A sum of squares for the extended Hubbard model on a single bond

The operator cᵢσ removes an electron of spin σ, with nᵢσ = c†ᵢσcᵢσ and nᵢ = nᵢ↑ + nᵢ↓. Summing over both spins, over all sites and over the bond 1–2, H = −Σ t(c†ᵢσcⱼσ + h.c.) + Σ U nᵢ↑nᵢ↓ + Σ V nᵢnⱼ. There are N particles. Enclose the lowest eigenvalue E₀ for
  (a) t = 1; U = 8; V = 2; N = 2
  (b) t = 1; U = −2; V = 1; N = 2

Bounds are rounded outwards (lower ones down, upper ones up). Unless stated otherwise, percentages come from the rounded numbers as printed.

(a) The aim is to write the energy as a constant plus squares A†A, whose means cannot be negative. H is unchanged by complex conjugation, ↑ ↔ ↓ and the site permutation (1 2). Average the ground state over the group that these generate, and write ≃ between operators that then have equal means. Then H ≃ −4c†₁↑c₂↑ + 16n₁↑n₁↓ + 4n₁↑n₂↑ + 4n₁↑n₂↓. Take
  A₁ = 2c†₂↑ − n₁↑c†₂↑ − n₁↓c†₂↑ − n₂↓c†₂↑
    A₁†A₁ = 4 − 3n₁↑ − 3n₁↓ − 4n₂↑ − 3n₂↓ + 2n₁↑n₁↓ + 3n₁↑n₂↑ + 2n₁↑n₂↓ + 3n₁↓n₂↑ + 2n₁↓n₂↓ + 3n₂↑n₂↓ − 2n₁↑n₁↓n₂↑ − 2n₁↑n₂↑n₂↓ − 2n₁↓n₂↑n₂↓ ≃ 4 − 13n₁↑ + 5n₁↑n₁↓ + 5n₁↑n₂↑ + 5n₁↑n₂↓ − 6n₁↑n₁↓n₂↑
  A₂ = c†₁↑c₂↑ − 3n₁↑n₁↓
    A₂†A₂ = n₂↑ + 9n₁↑n₁↓ − n₁↑n₂↑ − (3n₁↓c†₁↑c₂↑ + h.c.) ≃ n₁↑ + 9n₁↑n₁↓ − n₁↑n₂↑ − 6n₁↑c†₁↓c₂↓
  A₃ = c†₁↓c†₂↑ − 3c†₂↑c†₂↓ (a Q condition, as squares of pairs c†c† are called)
    A₃†A₃ = 10 − n₁↓ − 10n₂↑ − 9n₂↓ + n₁↓n₂↑ + 9n₂↑n₂↓ − (3c†₁↓c₂↓ − 3n₂↑c†₁↓c₂↓ + h.c.) ≃ 10 − 20n₁↑ − 6c†₁↑c₂↑ + 9n₁↑n₁↓ + n₁↑n₂↓ + 6n₁↑c†₁↓c₂↓
  (Σn − 2) ≃ −2 + 4n₁↑, whose mean is 0
Let W = 2A₁†A₁ + 2A₂†A₂ + 2A₃†A₃ + 16(Σn − 2), and compare it with the energy term by term:
operator | coefficient in W | in 3H
c†₁↑c₂↑ | 2·(−6) = −12 | −12
n₁↑n₁↓ | 2·5 + 2·9 + 2·9 = 46 | 48
n₁↑n₂↑ | 2·5 + 2·(−1) = 8 | 12
n₁↑n₂↓ | 2·5 + 2 = 12 | 12
n₁↑ | 2·(−13) + 2 + 2·(−20) + 16·4 = 0 | 0
n₁↑n₁↓n₂↑ | 2·(−6) = −12 | 0
n₁↑c†₁↓c₂↓ | 2·(−6) + 2·6 = 0 | 0
1 | 2·4 + 2·10 + 16·(−2) = −4 | 0
So 3H ≃ W + 4 + 2n₁↑n₁↓ + 4n₁↑n₂↑ + 12n₁↑n₁↓n₂↑. As ⟨W⟩ ≥ 0 and products of n's have means in [0, 1] and the other terms in [−½, ½], E₀ ≥ 4/3 ≥ 1.3333.

For an upper bound, take the state (unnormalized; a ket lists its sites' occupations 0, ↑, ↓ or 2, and its own creation operators stand in the order of those sites, ↑ before ↓):
  |20⟩ + 3|↑↓⟩ − 3|↓↑⟩ + |02⟩ on sites 1 and 2, with ⟨c†₁↑c₂↑⟩ = ⟨c†₁↓c₂↓⟩ = 3/10, ⟨n₁↑n₁↓⟩ = ⟨n₂↑n₂↓⟩ = 1/20, ⟨n₁↑n₂↑⟩ = ⟨n₁↓n₂↓⟩ = 0, ⟨n₁↑n₂↓⟩ = ⟨n₁↓n₂↑⟩ = 9/20
This gives −4·(3/10) = −6/5 from the hopping and 16·(1/20) + 4·(9/20) = 13/5 from the interaction. So ⟨H⟩ = 7/5 = 1.4.

Hence 1.3333 ≤ E₀ ≤ 1.4, a gap of 5.6% of the energy that the trial state gains by hopping (1.2). Numerically (uncertified) E₀ ≈ 1.3944, so the lower bound has 92% of the slack. Of the unrounded lower bound's slack in the ground state, in shares rounded to add up, the squares in turn hold 0%, 50%, 4%, and the leftover terms 46%.

(b) Average as before. Then H ≃ −4c†₁↑c₂↑ − 4n₁↑n₁↓ + 2n₁↑n₂↑ + 2n₁↑n₂↓. Take
  A₁ = 4c†₂↑ + 6n₁↑c†₂↑ + 8n₁↓c†₁↑ − 4n₁↓c†₂↑ + 5n₂↑c†₁↑
    A₁†A₁ = 16 + 84n₁↑ + 48n₁↓ + 9n₂↑ − 112n₁↑n₁↓ − 109n₁↑n₂↑ + 96n₁↓n₂↑ − 32n₁↑n₁↓n₂↑ − (50c†₁↑c₂↑ + 28n₁↓c†₁↑c₂↑ + h.c.) ≃ 16 + 141n₁↑ − 100c†₁↑c₂↑ − 112n₁↑n₁↓ − 109n₁↑n₂↑ + 96n₁↑n₂↓ − 56n₁↑c†₁↓c₂↓ − 32n₁↑n₁↓n₂↑
  A₂ = 7c†₁↑c₁↓ − 4c†₁↑c₂↓ (a G condition, as squares of one-body operators are called)
    A₂†A₂ = 49n₁↓ + 16n₂↓ − 49n₁↑n₁↓ − 16n₁↑n₂↓ − (28c†₁↓c₂↓ − 28n₁↑c†₁↓c₂↓ + h.c.) ≃ 65n₁↑ − 56c†₁↑c₂↑ − 49n₁↑n₁↓ − 16n₁↑n₂↓ + 56n₁↑c†₁↓c₂↓
  (Σn − 2) ≃ −2 + 4n₁↑, whose mean is 0
Let W = 2A₁†A₁ + 2A₂†A₂ − 103(Σn − 2):
operator | in W | in 80H
c†₁↑c₂↑ | 2·(−100) + 2·(−56) = −312 | −320
n₁↑n₁↓ | 2·(−112) + 2·(−49) = −322 | −320
n₁↑n₂↑ | 2·(−109) = −218 | 160
n₁↑n₂↓ | 2·96 + 2·(−16) = 160 | 160
n₁↑ | 2·141 + 2·65 − 103·4 = 0 | 0
n₁↑n₁↓n₂↑ | 2·(−32) = −64 | 0
n₁↑c†₁↓c₂↓ | 2·(−56) + 2·56 = 0 | 0
1 | 2·16 − 103·(−2) = 238 | 0
So 80H ≃ W − 238 − 8c†₁↑c₂↑ + 2n₁↑n₁↓ + 378n₁↑n₂↑ + 64n₁↑n₁↓n₂↑. Thus E₀ ≥ (−238 − 4)/80 = −3.025.

For an upper bound, take the state:
  2|20⟩ + |↑↓⟩ − |↓↑⟩ + 2|02⟩ on sites 1 and 2, with ⟨c†₁↑c₂↑⟩ = ⟨c†₁↓c₂↓⟩ = ⟨n₁↑n₁↓⟩ = ⟨n₂↑n₂↓⟩ = 2/5, ⟨n₁↑n₂↑⟩ = ⟨n₁↓n₂↓⟩ = 0, ⟨n₁↑n₂↓⟩ = ⟨n₁↓n₂↑⟩ = 1/10
This gives −4·(2/5) = −8/5 from the hopping and −4·(2/5) + 2·(1/10) = −7/5 from the interaction. So ⟨H⟩ = −3.

Hence −3.025 ≤ E₀ ≤ −3, a gap of 1.6% of the energy that the trial state gains by hopping (1.6). Numerically E₀ ≈ −3.0000, so the lower bound has all of the slack. The squares hold 10%, 10%, and the leftover terms 80%.